Zero-point energy of ¹³⁸Ba³¹P from local energies

The ²Π state of ¹³⁸Ba³¹P, not rotating and with electron spin ignored, is modelled in cm⁻¹ on the whole line by

H = −0.9598 d²/dx² + V, V = 21570y² + 400y³ + 400y⁴, y = 1 − e⁻ˣ < 1.

Here x = 1.2(r − 2.742) for a bond length r in Å, and the reduced mass 25.293 u gives the kinetic coefficient K = 0.9598. V was fitted to B3LYP/def2-TZVPP energies from 2.49 to 3.11 Å (rms error 7 cm⁻¹ about its unrounded minimum) and made to keep a single well outside that range; the rounded numbers define H.

Enclose the lowest eigenvalue E₀, and test the spectroscopic formulas for ¹³⁸Ba³¹P against it. All claims are about this model, not about experiment.

Bounds, including any figure marked "at least", are rounded outwards (lower ones down, upper ones up). Slacks and percentages come from the printed numbers.

Expanding, V = 21570(x² − 0.9815x³ + 0.5741x⁴ + …). Perturbation theory then gives levels Y₀₀ + ωₑ(v + ½) − ωₑxₑ(v + ½)², with ωₑ = 2√(0.9598·21570) = 287.7699498, ωₑxₑ = 0.9070225 and Dunham's constant Y₀₀ = 0.0043775.

A Morse curve D(y − η)² has levels (2v + 1)√(KD)(1 − η) − K(v + ½)². With D = 21470 and η = 0, V minus that curve is about 100y² + 400y³ + 400y⁴, which is at least −0.001 (lowest at y = −0.500). So

E₀ ≥ √(0.9598·21470) − 0.9598/4 − 0.001 ≥ 143.31.

For A = d/dx + W(y), H = K A†A + U with U = V − KW² + K(1 − y)dW/dy, so E₀ ≥ min U. A linear W repeats the Morse comparison. A term wy² in W would cancel the 400y³ at w ≈ 1.39, and keeps U bounded below for |w| < √(400/0.9598) = 20.4. Take

W = −0.49073 + 149.916y + 1.39y²,
U ≈ 143.65824 + 0.000535y − 2.679y² − 0.01247y³ + 398.1y⁴.

U has minima 143.65371 at y = −0.058 and 143.65376 at y = 0.058, so E₀ ≥ 143.6537. That removes 97% of the Morse bound's slack. It is still 0.0089 under the best upper bound below, 143.6625679. In an uncertified grid solution the discarded K⟨A†A⟩ accounts for under 10⁻⁵ cm⁻¹, and the rest is the mean of U above the bound.

From above, take φ = exp(−149.51x − 150e⁻ˣ). Integrating by parts, 300⟨yⁿ⁺¹⟩ = (0.98 − n)⟨yⁿ⟩ + n⟨yⁿ⁻¹⟩, so ⟨y⟩ = 0.003267, ⟨y²⟩ = 0.00333311556, ⟨y³⟩ = 1.0445×10⁻⁵ and ⟨y⁴⟩ = 3.32608×10⁻⁵. The kinetic energy is 0.9598·149.51/2, and

E₀ ≤ ⟨H⟩ ≈ 71.7498490 + 71.8953025 + 0.0041781 + 0.0133043, at most 143.662634.

The local energy Hφ/φ ≈ 143.74 − 2.879y − 25.5y² + 400y³ + 400y⁴ has variance σ² = 0.048343. Also V ≥ 21480(y + 0.0002)² − 0.2, which puts E₁ above 428.4. Temple's inequality, E₀ ≥ ⟨H⟩ − σ²/(E₁ − ⟨H⟩), then lowers ⟨H⟩ by 0.048343/(428.4 − 143.662634) ≈ 0.0001698, to E₀ ≥ 143.662464.

Now multiply φ by a polynomial F(y). Any positive ψ gives Barta's bound E₀ ≥ min Hψ/ψ, which is the factorization with W = −ψ′/ψ; a linear program chooses F for it. Temple's bound uses the F of lowest energy (Ritz's). Each slack is the distance below 143.6625679, relative to the anharmonic shift |E₀ − ωₑ/2| = 0.222.

degree ≤ | Barta | slack | Temple | slack | Ritz (upper) | time
0 | 88.68 | 24800% | 143.662464 | 0.047% | 143.662634 | 200 ms
2 | 143.44 | 100% | 143.662496 | 0.032% | 143.662605 | 400 ms
4 | 143.645 | 7.9% | 143.6625677 | 9.0×10⁻⁵% | 143.6625679 | 500 ms
6 | 143.66219 | 0.17% | 143.6625678 | 4.5×10⁻⁵% | 143.6625679 | 600 ms
8 | 143.6625611 | 0.0031% | 143.6625678 | 4.5×10⁻⁵% | 143.6625679 | 1.3 s

Barta's certificate for degree ≤ 6 is F = 1 + 0.0007939y + 0.040298y² − 0.43361y³ − 0.674y⁴ − 0.5y⁵ + 0.57y⁶. Its local energy dips to 143.662209 at y = −0.112, 143.662200 at y = −0.008 and 143.662194 at y = 0.089, while φ has an rms width of 0.058 in y. Sturm's theorem shows that neither F nor (H − 143.66219)(Fφ)/φ has a root with y ≤ 1.

Barta's bound passes Temple's for φ alone at degree 8. For ¹³⁸Ba³¹P the best enclosure is 143.6625678 ≤ E₀ ≤ 143.6625679 cm⁻¹. Hence ωₑ/2 = 143.885 is too high by at least 0.22, ωₑ/2 − ωₑxₑ/4 = 143.65822 is too low by at least 0.0043 and ωₑ/2 − ωₑxₑ/4 + Y₀₀ = 143.6625968 is too high by at least 2.8×10⁻⁵.

Gaps and ratios use the printed bounds unless stated. Intermediate decimals and uncertified values are each rounded from full precision. The final lower bound is the table's at degree 6, and the worked certificates are lower rungs.